Cutting a 12-site piece of the triangular lattice into fragments: lower bounds in the attractive Hubbard model

The sites, with one orbital each, lie on a triangular grid:

     1
   2   3   4   5   6
 7   8   9  10  11
              12

The 21 nearest-neighbour bonds are 1–2–3–4–5–6, 7–8–9–10–11–12, 1–3, 2–7, 2–8, 3–8, 3–9, 4–9, 4–10, 5–10, 5–11, 6–11 and 10–12. The Hamiltonian is H = −t Σ hᵢⱼ + U Σ nᵢ↑nᵢ↓, where hᵢⱼ = Σσ (c†ᵢσ cⱼσ + h.c.) hops along a bond. Here t = 1 and U = −2, so energies are in units of t.

We bound E₀, the lowest energy of this finite lattice model with 13 electrons, using interacting pieces of at most six sites.

Bounds are rounded outwards (lower ones down, upper ones up, after a tiny safety margin that can shift even round values). Gaps and percentages come from the printed numbers.

From above, the best determinant found gives −24.935 and a Lanczos vector of spin 1/2 over 731,808 determinants gives E₀ ≤ −25.471, with a hopping energy of −17.0. For a lower bound, put xᵢ = nᵢ − 1 and qᵢ = xᵢ²/2. Since Σxᵢ = 1, the on-site terms equal −2Σqᵢ − 1, and any multiple μ(Σxᵢ − 1) can be subtracted. If H is cut into pieces, E₀ is at least the sum of their lowest eigenvalues, each taken over all electron numbers N and spins S (Anderson's bound).

Start with the bonds. Each term is shared equally among those of the 21 pieces that contain it. Here μ = 2.4, which leaves a constant of 1.4. Like pieces share a row.

piece | how many | N, S | energy ≥
−h₁₂ − q₁ − 0.5q₂ − 1.2x₁ − 0.6x₂ | 6 | 4, 0 | −2.551
−h₁₃ − q₁ − 0.4q₃ − 1.2x₁ − 0.48x₃ | 2 | 2, 0 | −2.550
−h₂₃ − 0.5q₂ − 0.4q₃ − 0.6x₂ − 0.48x₃ | 8 | 2, 0 | −2.243
−h₂₈ − 0.5(q₂ + q₈) − 0.6(x₂ + x₈) | 5 | 2, 0 | −2.266

So E₀ ≥ 1.4 − 6×2.551 − 2×2.550 − 8×2.243 − 5×2.266 = −48.280. The pieces' ground states disagree: ⟨q₂⟩ is 0.279 in {2, 3} but 0.500 in {2, 7} (the symmetry-averaged trial state has 0.312). Moving a little of a term to the piece where it contributes the higher energy raises the sum.

The next table tunes the shares, then adds a free-electron piece that spans the whole graph (its minimum is −Σ|one-electron levels|), and then lets overlapping pieces trade terms Sᵢ·Sⱼ, xᵢxⱼ and longer hops that cancel in the sum. Each entry has its own tuned μ. A piece that lies inside a larger one is dropped.

pieces | how many | sites in each | equal | tuned | free piece | trades | gap/hopping energy | seconds
bonds | 21 | 2 | −48.16 | −47.51 | −29.67 | −29.67 | 25% | 1.8
stars (a site and its neighbours) | 8 | 5–6 | −28.83 | −27.23 | −26.97 | −26.52 | 6.2% | 6.8
connected triples | 40 | 3 | −37.71 | −30.42 | −28.20 | −28.13 | 16% | 4.4
triangles | 10 | 3 | −31.91 | −30.52 | −28.21 | −28.20 | 16% | 1
connected sets of four | 70 | 4 | −35.80 | −28.16 | −27.63 | −27.39 | 11% | 37
fused triangles (joined in pairs where they share a bond) | 9 | 4 | −31.28 | −28.26 | −27.68 | −27.58 | 12% | 1.6

For the stars, the three steps remove 48%, 8% and 13% of the equal shares' gap.

Here is a whole certificate on the stars, with the shares from the column “free piece” rounded. Here μ = 0.77, which leaves a constant of −0.23. Copies are images under the symmetry (1↔12, 2↔11, 3↔10, 4↔9, 5↔8, 6↔7). A piece's slack is its mean in the symmetry-averaged trial state less its bound.

piece | copies | N, S | energy ≥ | slack
−0.46h₁₂ − 0.56h₁₃ − 0.43h₂₃ − 0.17h₂₈ − 0.24h₃₄ − 0.39h₃₈ − 0.3h₃₉ − 0.11h₄₉ − 0.31h₈₉ − 1.31q₁ − 0.32q₂ − 2.01q₃ − 0.02q₄ − 0.67q₈ − 0.8q₉ − 0.4x₁ − 0.2(x₂ + x₉) − 0.39x₃ + 0.01x₄ − 0.09x₈ | 2 | 6, 0 | −4.338 | 0.332
−0.34h₁₂ − 0.14h₁₃ − 0.25h₂₃ − 0.58h₂₇ − 0.35h₂₈ − 0.07h₃₈ − 0.41h₇₈ − 0.69q₁ − 1.53q₂ + 0.09q₃ − 1.2q₇ − 0.29q₈ − 0.13x₁ − 0.24x₂ − 0.05x₃ − 0.32x₇ − 0.23x₈ | 2 | 6, 0 | −3.255 | 0.093
−0.06h₂₃ − 0.29h₂₇ − 0.23h₂₈ − 0.1h₃₈ − 0.04h₃₉ − 0.37h₇₈ − 0.11h₈₉ − 0.15q₂ + 0.04q₃ − 0.8q₇ − 0.94q₈ − 0.14q₉ − 0.13x₂ − 0.26x₇ − 0.22x₈ − 0.02x₉ | 2 | 4, 0 | −1.801 | 0.081
−0.1(h₃₄ + h₄₉) − 0.03h₃₉ − 0.13h₄₅ − 0.12h₄,₁₀ − 0.05h₅,₁₀ − 0.07h₉,₁₀ + 0.02q₃ − 0.86q₄ − 0.1q₅ − 0.18q₉ − 0.14q₁₀ + 0.01x₃ − 0.06x₄ − 0.01x₉ − 0.02x₁₀ | 2 | 4, 0 | −0.954 | 0.127
−0.2(h₁₂ + h₁₁,₁₂) − 0.3(h₁₃ + h₁₀,₁₂) − 0.26(h₂₃ + h₁₀,₁₁) − 0.13(h₂₇ + h₆,₁₁) − 0.25(h₂₈ + h₅,₁₁) − 0.59(h₃₄ + h₉,₁₀) − 0.39(h₃₈ + h₅,₁₀) − 0.51(h₃₉ + h₄,₁₀) − 0.45(h₄₅ + h₈₉) − 0.58h₄₉ − 0.22(h₅₆ + h₇₈) − 0.24(x₁ + x₁₂) − 0.2(x₂ + x₁₁) − 0.32(x₃ + x₁₀) − 0.49(x₄ + x₉) − 0.23(x₅ + x₈) − 0.19(x₆ + x₇) | 1 | free | −6.065 | 0.254

So E₀ ≥ −0.23 − 2×4.338 − 2×3.255 − 2×1.801 − 2×0.954 − 6.065 = −26.991. The slacks of all copies add up to 1.520, which is this certificate's gap, and 44% of that lies in the piece on {1, 2, 3, 4, 8, 9} and its image. The best entry in the table of all the cuts gives −26.52 ≤ E₀ ≤ −25.471.